When do the charges 3 and −5 bind the state (1,0,1)?

An electron in ℝ³ has H = −½Δ − 3/r_A + 5/r_B in atomic units, with A and B fixed R apart. In ξ = (r_A+r_B)/R and η = (r_B−r_A)/R, that state has axial angular momentum m = 1, one node in ξ and no node in η. We enclose the critical distance R* beyond which its energy E is negative.

Bounds are rounded outwards (lower ones down, upper ones up). Gaps and percentages come from the printed bounds, and the last table's shares are rounded down.

Far apart it is A's n = 3 parabolic state with n₁ = 1 and n₂ = 0, and E ≈ −1/2 + 5/R − 15/(2R²), whose first two terms cancel at R = 10. By scaling, a level once bound stays so as R grows. At zero energy, 2r_Ar_B·H splits into X = −∂(ξ²−1)∂ + 1/(ξ²−1) + 2Rξ and Y = −∂(1−η²)∂ + 1/(1−η²) − 8Rη. The state is bound exactly when X's second eigenvalue α and Y's lowest β have α + β < 0.
Put κ² = 4R and x = κ(ξ−1). Expand in Laguerre functions, f = √x e^(−x/2) Σ cₖLₖ⁽¹⁾(x), whose squared norms go as the binomials C(k+1,1). X is the diagonal κ(2k+2) + κ²/2 + ¼, plus D†D with D = x d/dx + ½, minus 0.5κ/(x+2κ). D†D is a sum of squares, Σ ¼C(k+1,1)[k·cₖ₋₁ − (k+2)cₖ₊₁]². The last term is −1/4 plus more squares, since f²x/(x+2κ) is the minimum of (f−d)² + xd²/(2κ) over a second series d with coefficients dₖ. On series Σ (2l+1)uₗPₗ⁽¹⁾(η) of associated Legendre functions, Y has the form Σ C(l+1,2)[(2l+1)(l²+l−8R)uₗ² + 8R(l+2)(uₗ−uₗ₊₁)²]. Dropping squares lowers every eigenvalue, setting coefficients to zero raises it, and the negative pivots of Gaussian elimination count a form's negative eigenvalues. Forms are shown rounded, but their pivots come from the exact ones.

Take κ = 5.4, so R = 7.29, and drop the squares that reach k ≥ 4 or l ≥ 9. X − 37.5 leaves a tail ≥ 31.0 and
−12.12c₀² − 2.64c₁² + 28.44c₂² + 81.12c₃² + 0.25(2c₁)² + 0.5(c₀ − 3c₂)² + 0.75(2c₁ − 4c₃)² + 0.25(c₀ − d₀)² + 0.5(c₁ − d₁)² + 0.75(c₂ − d₂)² + (c₃ − d₃)² + 0.04630(d₀ − d₁)² + 0.1389(d₁ − d₂)² + 0.2778(d₂ − d₃)²,
with the pivots 0.296 (d₀), −11.6 (c₀), 0.678 (d₁), 1.49 (c₁), 1.13 (d₂), 33.4 (c₂), 1.21 (d₃), 68.8 (c₃), so α ≥ 37.5. Y + 37.5 leaves a tail ≥ 69.1 and this matrix:
l | diagonal | to l+1 | pivot
1 | 118.5 | −175.0 | 119
2 | 652.5 | −699.8 | 394
3 | 2079 | −1750 | 836
4 | 5175 | −3499 | 1515
5 | 11138 | −6124 | 3058
6 | 21704 | −9798 | 9441
7 | 39270 | −14697 | 29102
8 | 46019 | – | 38597
With no negative pivot, β ≥ −37.5, so R* ≥ 7.29.

Take κ = 5.6, so R = 7.84, and zero the coefficients with k ≥ 4 or l ≥ 9. X − 40.5 leaves the form
−13.62c₀² − 4.84c₁² + 26.34c₂² + 79.92c₃² + 0.25(2c₁)² + 0.5(c₀ − 3c₂)² + 0.75(2c₁ − 4c₃)² + (3c₂)² + 1.25(4c₃)² + 0.25(c₀ − d₀)² + 0.5(c₁ − d₁)² + 0.75(c₂ − d₂)² + (c₃ − d₃)² + 0.04464(d₀ − d₁)² + 0.1339(d₁ − d₂)² + 0.2679(d₂ − d₃)² + 0.4464d₃²,
with the pivots 0.295 (d₀), −13.1 (c₀), 0.672 (d₁), −0.712 (c₁), 1.14 (d₂), 40.3 (c₂), 1.65 (d₃), 162 (c₃), so α < 40.5. Y + 40.5 leaves this matrix:
l | diagonal | to l+1 | pivot
1 | 127.5 | −188.2 | 128
2 | 697.5 | −752.6 | 420
3 | 2205 | −1882 | 856
4 | 5445 | −3763 | 1308
5 | 11633 | −6586 | 801
6 | 22523 | −10537 | −31594
7 | 40530 | −15805 | 44044
8 | 68850 | – | 63178
With one negative pivot, β < −40.5, so R* < 7.84.

With R tuned, longer cuts close in on R*:
Laguerre terms | Legendre terms | R* ≥ | R* < | gap/R* | time
3 | 2 | 3.4 | 32.9 | 390% | 20 ms
3 | 4 | 5.67 | 8.32 | 35% | 10 ms
3 | 6 | 7.04 | 7.65 | 8.1% | 10 ms
4 | 8 | 7.560 | 7.574 | 0.18% | 20 ms
6 | 8 | 7.5705 | 7.5720 | 0.020% | 40 ms
9 | 10 | 7.571714 | 7.571725 | 0.00015% | 50 ms
13 | 12 | 7.57172292 | 7.57172294 | 2.6×10⁻⁷% | 80 ms
The estimate 10 was 32% too large.

Past 7.57, separation at E < 0 encloses the energy:
R | E | share of −1/2, at least | large-R series
8.3 | [−0.0290, −0.0289] | 5.7% | −0.00646
9.8 | [−0.0815, −0.0814] | 16% | −0.0679
12 | [−0.143, −0.142] | 28% | −0.135
15 | [−0.204, −0.203] | 40% | −0.200
23 | [−0.298, −0.297] | 59% | −0.297
38 | [−0.374, −0.373] | 74% | −0.374